Zero-point isotope shift between ⁹Be³²S⁻ and ⁹Be³⁴S⁻

The ²Σ⁺ state of ⁹Be³²S⁻, not rotating and with electron spin ignored, is modelled in cm⁻¹ on the whole line by

H = −5.39505 d²/dx² + V, V = 34730y² + 600y³ + 1000y⁴ − 700y⁵, y = 1 − e⁻ˣ < 1.

Here x = 1.5(r − 1.833) for a bond length r in Å, and the reduced mass 7.03046 u gives the kinetic coefficient K = 5.39505. V was fitted to CCSD(T)/def2-TZVPPD energies from 1.56 to 2.25 Å (rms error 2 cm⁻¹ about its unrounded minimum) and made to keep a single well outside that range; the rounded numbers define H.

For ⁹Be³⁴S⁻ (reduced mass 7.12248 u) V is the same and K = 5.32535. With E(K) the lowest eigenvalue, bound Δ = E(5.39505) − E(5.32535), and the rms spread of r in ⁹Be³²S⁻. All claims are about this model, not about experiment.

Bounds, including derived ones and any figure marked "at least", are rounded outwards (lower ones down, upper ones up). Percentages of Δ come from the printed bounds, and ⟨V⟩ is the printed upper bound less the kinetic energy.

Sturm's theorem gives V ≥ 34673(y + 7×10⁻⁵)² − 0.08, a Morse curve, so at each K used below

E(K) ≥ 1.00007√(34673K) − K/4 − 0.08.

This is 431.108 for ⁹Be³²S⁻ and 428.323 for ⁹Be³⁴S⁻. The state exp(−px − be⁻ˣ) has kinetic energy Kp/2. For ⁹Be³²S⁻, p = 79.81 and b = 80.3 give 215.289470 and ⟨V⟩ ≈ 216.363766, so E ≤ 431.653236, with energy variance 0.5007. For ⁹Be³⁴S⁻, p = 80.31 and b = 80.8 give 213.839429 and ⟨V⟩ ≈ 215.024188, so E ≤ 428.863617, with energy variance 0.4313. From V ≥ 34700y² − 4, the next levels are at least 1281.8 and 1273.6. Temple's inequality subtracts 0.5007/850.15 and 0.4313/844.74, leaving the lower bounds 431.652646 and 428.863106.

Subtracting gives 2.2 ≤ Δ ≤ 3.4 with the Morse bound. But H is linear in K, so E(K) is concave, and the slope Δ/0.0697 lies between those of chords reaching a distance h further out on either side, to fictitious masses. Errors in E are then multiplied by 0.0697/h, while curvature costs more as h grows. With h = 0.8, the Morse formula gives E(6.19505) ≥ 461.869 and E(4.52535) ≥ 394.931, so

(461.869 − 431.653236)/0.8 ≤ Δ/0.0697 ≤ (428.863617 − 394.931)/0.8, or 2.63 ≤ Δ ≤ 2.96.

The table repeats this with three grades of bound on E, each also calculated at the fictitious masses. The last multiplies the trial state by a sextic in y (6 ms per mass), which gives [431.6530265, 431.6530266] and [428.8634312, 428.8634313] for the two real ones.

Δ from | Morse | Temple | Temple, 7 functions
subtraction | [2.2, 3.4] | [2.7890, 2.7902] | [2.7895952, 2.7895954]
h = 3 | [2.45, 3.39] | [2.47, 3.38] | [2.47, 3.38]
h = 0.8 | [2.63, 2.96] | [2.68, 2.92] | [2.68, 2.92]
h = 0.2 | [2.56, 3.02] | [2.754, 2.826] | [2.755, 2.826]
h = 0.05 | [2.0, 3.6] | [2.773, 2.807] | [2.774, 2.806]
h = 0.01 | [−1.1, 6.6] | [2.775, 2.804] | [2.779, 2.801]

With the Morse bound, chords at h = 0.8 narrow the width from 43% of Δ to 12%. With Temple's, subtraction (0.043% of Δ) beats the best chords (1.0%, at h = 0.01). With 7 functions, subtraction (7.2×10⁻⁶% of Δ) beats the best chords (0.79%, at h = 0.01). The table's best ends give 2.7895952 ≤ Δ ≤ 2.7895954 cm⁻¹. The harmonic rule √34730·(√5.39505 − √5.32535) = 2.80522 is too high by at least 0.015; less the Morse term 0.0697/4 it is 2.78780, too low by at least 0.0017.

The slope dE/dK is ⟨−d²/dx²⟩. Chords to K = 5.39505 ± 0.005, with 11 functions, put it between 39.8831 and 39.9018, so Heisenberg's inequality gives Var x ≥ 1/(4·39.9018). In the other direction, the sum rule Σₙ(Eₙ − E₀)|x₀ₙ|² = 5.39505 gives Var x ≤ 5.39505/(E₁ − E₀). From V ≥ 34700y² − 4, E₂ ≥ 2125, and Lehmann's method with 10 functions proves E₁ − E₀ ≥ 855.66. Dividing by the scale 1.5 Å⁻¹, the rms spread of r in ⁹Be³²S⁻ lies in [5.276, 5.294] pm. A grid solution has 5.286 pm, with 0.61% of the sum rule beyond n = 1 (both uncertified). The harmonic value 5.2628 pm is too low by at least 0.013 pm.

Gaps and ratios use the printed bounds unless stated. Intermediate decimals and uncertified values are each rounded from full precision.